A ring of 19 squares around 1/3 of a flux quantum

· · · · A B C
D E F G H I J
K L ○ M · · ·
N ○ ○ O · · ·
P Q R S · · ·

A flux f = 1/3 threads the hole ○, and the lettered unit squares are field-free, with Neumann walls. Bound the lowest eigenvalue λ₁ of the continuum magnetic Laplacian.

Bounds, including those on the difference between two levels, are rounded outwards (lower ones down, upper ones up). Gaps and that difference come from the printed bounds.

For an upper bound, let ψ have constant modulus, and let its phase change only across the strips from the hole to the outside: F, M, N, O, Q and R of length 1; EL and KL of length 2. They cross at right angles in L, and add like resistors, to Σ1/length = 7, so λ₁ ≤ (2π/3)²/(19×7) ≤ 0.0330.

From below, split ψ into its means on the squares and a remainder, which costs at least π². That gives 1/λ₁ ≤ 1/a + 1/π², where a is the lowest level of the squares' graph Laplacian, with the phase 2π/3 on PQ. Less 0.0183, that matrix has these Gaussian pivots:

square | neighbours | diagonal | pivot
A | B H | 1.9817 | 1.982
B | A C I | 2.9817 | 2.477
C | B J | 1.9817 | 1.578
D | E K | 1.9817 | 1.982
E | D F L | 2.9817 | 2.477
F | E G | 1.9817 | 1.578
G | F H M | 2.9817 | 2.348
H | A G I | 2.9817 | 1.922
I | B H J | 2.9817 | 1.654
J | C I | 1.9817 | 0.254
K | D L N | 2.9817 | 2.334
L | E K | 1.9817 | 0.716
M | G O | 1.9817 | 1.055
N | K P | 1.9817 | 1.071
O | M S | 1.9817 | 0.980
P | N Q | 1.9817 | 0.998
Q | P R | 1.9817 | 0.979
R | Q S | 1.9817 | 0.961
S | O R | 1.9817 | 0.0017

All 19 are positive, so a > 0.0183 and λ₁ ≥ 0.0182. On Crouzeix–Raviart triangles of diameter h:

h | edges | Liu's bound | linear Ritz | gap/Ritz | time
1 | 130 | 0.0201 | 0.0247 | 19% | 20 ms
1/2 | 488 | 0.0212 | 0.0230 | 7.8% | 40 ms
1/4 | 1888 | 0.02169 | 0.02241 | 3.2% | 80 ms
1/8 | 7424 | 0.02189 | 0.02218 | 1.3% | 0.3 s

Given Liu's bound on a higher level, Lehmann–Goerisch with quartic elements encloses two.

f | graph bound | given | λ₁ | λ₂ | strips' bound
1/10 | 0.00186 | λ₃ ≥ 0.275 | 0.002251 to 0.002252 | 0.1064 to 0.1065 | π²/3325 ≤ 0.00297
1/5 | 0.00725 | λ₃ ≥ 0.254 | 0.008732 to 0.008733 | 0.1025 to 0.1026 | 4π²/3325 ≤ 0.0119
3/10 | 0.0152 | λ₃ ≥ 0.233 | 0.01844 to 0.01845 | 0.09577 to 0.09578 | 9π²/3325 ≤ 0.0268
1/3 | 0.0182 | λ₃ ≥ 0.227 | 0.02203 to 0.02204 | 0.09302 to 0.09304 | 4π²/1197 ≤ 0.0330
2/5 | 0.0239 | λ₃ ≥ 0.218 | 0.02883 to 0.02885 | 0.08748 to 0.08750 | 16π²/3325 ≤ 0.0475
9/20 | 0.0270 | λ₃ ≥ 0.215 | 0.03259 to 0.03260 | 0.08426 to 0.08428 | 81π²/13300 ≤ 0.0602
1/2 | 0.0283 | λ₃ ≥ 0.213 | 0.03402 to 0.03403 | 0.08301 to 0.08302 | π²/133 ≤ 0.0743

At f = 1/2 they avoid crossing by 0.0489 to 0.0490, and the lower quartic state has these probabilities, in percent and uncertified:

   ·    ·    ·    · 10.3 11.4 12.1
 3.0  3.6  4.9  6.5  9.2 11.1 12.0
 2.3  2.9    ○  4.8    ·    ·    ·
 1.0    ○    ○  2.7    ·    ·    ·
 0.3 <0.1  0.5  1.4    ·    ·    ·